Bounds from closed walks for the Hubbard model on a two-dimensional net with hexagons and four sites per cell at n = 1

Spin-½ electrons move on an infinite two-dimensional lattice with sites A, B, C and D in each cell. Each cell's bonds, with the far end's cell offset in brackets, are of four types:
  α: A–C, C–A(1,0), with t = 1
  β: B–D, with t = 1
  γ: A–C(0,1), with t = 1
  δ: B–C, D–A(1,1), with t = 2
Coordination numbers are 4 for A and C, and 2 for B and D.

  H = −Σ_bonds t T_ij + Σ_sites U d_i,

with T_ij = Σ_σ (c†_iσ c_jσ + h.c.), n_i = n_i↑ + n_i↓ and d_i = n_i↑ n_i↓. Here U = 16. There is n = 1 electron per site, and e is the ground-state energy per site. What do closed walks prove about e and ⟨d⟩?

Bounds are rounded outwards (lower ones down, upper ones up). Gaps come from the printed bounds, as does the percentage after “at least”, which is rounded down.

The Langer–Mattis bound. The lattice is bipartite, with A and B on one side and C and D on the other, so averaging over particle–hole conjugation makes every ⟨n_iσ⟩ = ½. Then b_iσ = (2n_i,−σ − 1)c_iσ has {b, b†} = 1 and ⟨{c, b†}⟩ = 0, so c and b obey Pauli's principle as two orbitals would. Since d = (c†b + b†c)/4 + n_σ/2, H is quadratic in them apart from U/4 per site, and a level ε of the hopping matrix gives the block [[ε, 2], [2, 0]] for each spin. Filling the negative levels gives
  e ≥ 4 − avg √(ε² + 16),
where avg is the mean over that matrix's spectrum. The Fermi sea in a staggered magnetic field ±Δ has ⟨d_i⟩ = ¼ − m_i², m_i being its staggered shift of ⟨n_i↑⟩. With |U|m² ≥ 2Δm − Δ²/|U|,
  e ≤ 4 + Δ²/16 − avg √(ε² + Δ²).

At wave vector k the levels solve ε⁴ − (12 + 2 cos k₁ + 2 cos k₂ + 2 cos(k₁ + k₂))ε² + 19 + 2 cos k₁ − 6 cos k₂ − 6 cos(k₁ + k₂) − 8 cos(k₁ + 2k₂) = 0. Let w count the walks of j steps to each site, weighted by the product of their t. Then Σw², averaged over the start, is M_2j = avg ε^2j.
  From A (and likewise C), by j:
    1: 2 on D(−1,−1); 1 on C(−1,0), C, C(0,1). Σw² = 7.
    2: 7 on A; 2 on B(−1,−1), B(−1,0), B, B(0,1); 1 on A(−1,−1), A(−1,0), A(0,−1), A(0,1), A(1,0), A(1,1). Σw² = 71.
    3: 16 on D(−1,−1); 13 on C(−1,0), C, C(0,1); 6 on C(−1,−1); 4 on D(−1,0), D; 2 on D(−2,−2), D(−2,−1), D(−1,−2), C(−1,1), D(0,−1), D(0,1), C(1,1); 1 on C(−2,−1), C(−2,0), C(0,−1), C(0,2), C(1,0), C(1,2). Σw² = 865.
    4: 71 on A; 30 on B(−1,0), B; 28 on B(−1,−1), B(0,1); 24 on 4 sites; 20 on A(−1,0), A(1,0); 6 on A(−1,−2), A(1,2); 4 on 4 sites; 2 on 10 sites; 1 on 6 sites. Σw² = 11695.
  From B (and likewise D), by j:
    1: 2 on C; 1 on D. Σw² = 5.
    2: 5 on B; 2 on A(0,−1), A, A(1,0), A(1,1). Σw² = 41.
    3: 16 on C; 9 on D; 4 on D(−1,−2), D(−1,−1), D(0,−1), C(0,1), C(1,1); 2 on C(−1,−1), C(−1,0), C(0,−1), C(1,0), C(1,2). Σw² = 437.
    4: 41 on B; 30 on A, A(1,0); 28 on A(0,−1), A(1,1); 8 on 4 sites; 4 on 8 sites; 2 on 6 sites. Σw² = 5457.
    5: 170 on C; 97 on D; 78 on C(0,1), C(1,1); 68 on D(−1,−1), D(0,−1); 60 on D(−1,−2); 50 on C(−1,−1), C(0,−1); 44 on C(−1,0), C(1,0); 40 on C(1,2); 12 on 5 sites; 8 on D(−2,−2), D(0,−2); 6 on 4 sites; 4 on 7 sites; 2 on 6 sites. Σw² = 74925.
    6: 437 on B; 428 on A, A(1,0); 390 on A(0,−1), A(1,1); 168 on 4 sites; 114 on 4 sites; 100 on B(−1,0), B(1,0); 84 on B(−1,−2), B(1,2); 72 on 4 sites; 60 on A(−1,0), A(2,0); 12 on 10 sites; 6 on 8 sites; 4 on 6 sites; 2 on 6 sites. Σw² = 1090313.
Carried on to j = 6, this gives M_2 = (2 × 7 + 2 × 5)/4 = 6, M_4 = (2 × 71 + 2 × 41)/4 = 56, M_6 = (2 × 865 + 2 × 437)/4 = 651, M_8 = (2 × 11695 + 2 × 5457)/4 = 8576, M_10 = 121651 and M_12 = 1807361.

In x = ε², the square root has negative even derivatives and positive odd ones. So Gauss's quadrature overestimates its mean, and Radau's, with an extra node at x = 0, underestimates it.
  One Gauss node, at M_2: e ≥ 4 − √(6 + 16) ≥ −0.6905.
  One Radau node, at M_4/M_2 = 28/3 with weight M_2²/M_4 = 9/14, and Δ = 7.6: 4 + 3.61 − (5/14) × 7.6 − (9/14)√(28/3 + 57.76) gives e ≤ −0.3699.
More nodes are zeros of the orthogonal polynomials P_(j+1) = εP_j − a_j P_(j−1), with a_j = 6, 10/3, 77/12, 1149/308, 142678/29491, ≈4.3116. Numbers marked ≈ are rounded from exact fractions, which the later steps use. An equation with ≈ has rounded coefficients, and the nodes solve the exact one. Each sum is of weight × square root, and its bound is certified from unrounded values.
  Gauss, to M_6: 4x² − 63x + 154 = 0 at 3.025709 and 12.724291; 0.693327 × 4.361847 + 0.306673 × 5.359505 ≈ 4.667802, so e ≥ −0.6679.
  Radau, to M_8, Δ = 7.6: 154x² − 3000x + 11291 = 0 at 5.097580 and 14.382940; 0.169604 × 7.600000 + 0.640097 × 7.928277 + 0.190299 × 8.493700 ≈ 7.980199, so e ≤ −0.3701.
  Gauss, to M_10: 383x³ − 9314x² + 57265x − 71339 = 0 at 1.666545, 7.262527 and 15.389466; 0.414808 × 4.203159 + 0.454918 × 4.823124 + 0.130274 × 5.602630 ≈ 4.667507, so e ≥ −0.6676.
  Radau, to M_12, Δ = 7.6: x³ − 28.63x² + 233.51x − 502.38 ≈ 0 at 3.401506, 9.233863 and 15.994721; 0.106721 × 7.600000 + 0.497761 × 7.820582 + 0.298681 × 8.184978 + 0.096837 × 8.588057 ≈ 7.980199, so e ≤ −0.3701.
Walks of 16, 24 or 32 steps give −0.6676 ≤ e ≤ −0.3701, in <0.1 s. By Radau's rule the lower formula is at most −0.6675.

Anderson's bound instead spreads one cell of H − μN over equivalent terms of an operator h on the sites A00 A01 B01 C01 D01 A11, numbered from 1, and takes its lowest level over all particle numbers. Sites are named by position, so B10 is site B of cell (1,0). The best weights, at μ = 8, round to
  h = −2(T_24 + T_46)/2 − T_35 − T_14 − 4 T_34 + 0.15 d_1 + 0.29(d_2 + d_6)/2 + 31.56 d_4 + 31.06 d_3 + 0.94 d_5 − 0.07 n_1 − 0.15(n_2 + n_6)/2 − 15.78 n_4 − 15.53 n_3 − 0.47 n_5.
With 0, 1, 2, … electrons the lowest levels are about 0.00, −19.76, −33.50, −33.99, −34.19, −34.26, −34.314, −34.26, −34.19, −33.99, −33.50, −19.76, 0.00. The proved minimum gives e ≥ [−34.3140 + 8 × 4]/4 = −0.5785.
Below, U varies, and the best bounds' gap is relative to |upper bound|.
U | Langer–Mattis | cluster | upper bound | gap
4 | −1.5085 | −1.5874 | −1.2650 | 19%
8 | −1.0874 | −1.0609 | −0.7146 | 48%
16 | −0.6676 | −0.5785 | −0.3701 | 56%
32 | −0.3625 | −0.2925 | −0.1868 | 57%
64 | −0.1859 | −0.1460 | −0.0936 | 56%
The cluster is better at U = 8, 16, 32 and 64. At large U the two formulas tend to −12/|U| and −6/|U|.

At U = 16, a matrix-product state of bond dimension 120 on independent strips improves the upper bound to −0.5294, so at least 53% of the gap between the two 32-step bounds lies on the upper side. Thus −0.5785 ≤ e ≤ −0.5294. The lower bound comes from the cluster, as worked above. Since e is concave in U with slope ⟨d⟩, the chord to U = 32 gives ⟨d⟩ ≥ (−0.2925 + 0.5294)/16 ≥ 0.014, and that to U = 8 gives ⟨d⟩ ≤ (−0.5294 + 1.0609)/8 ≤ 0.067. Uncertified, the lower formula's slope is 0.034, and the best trial state has 0.030.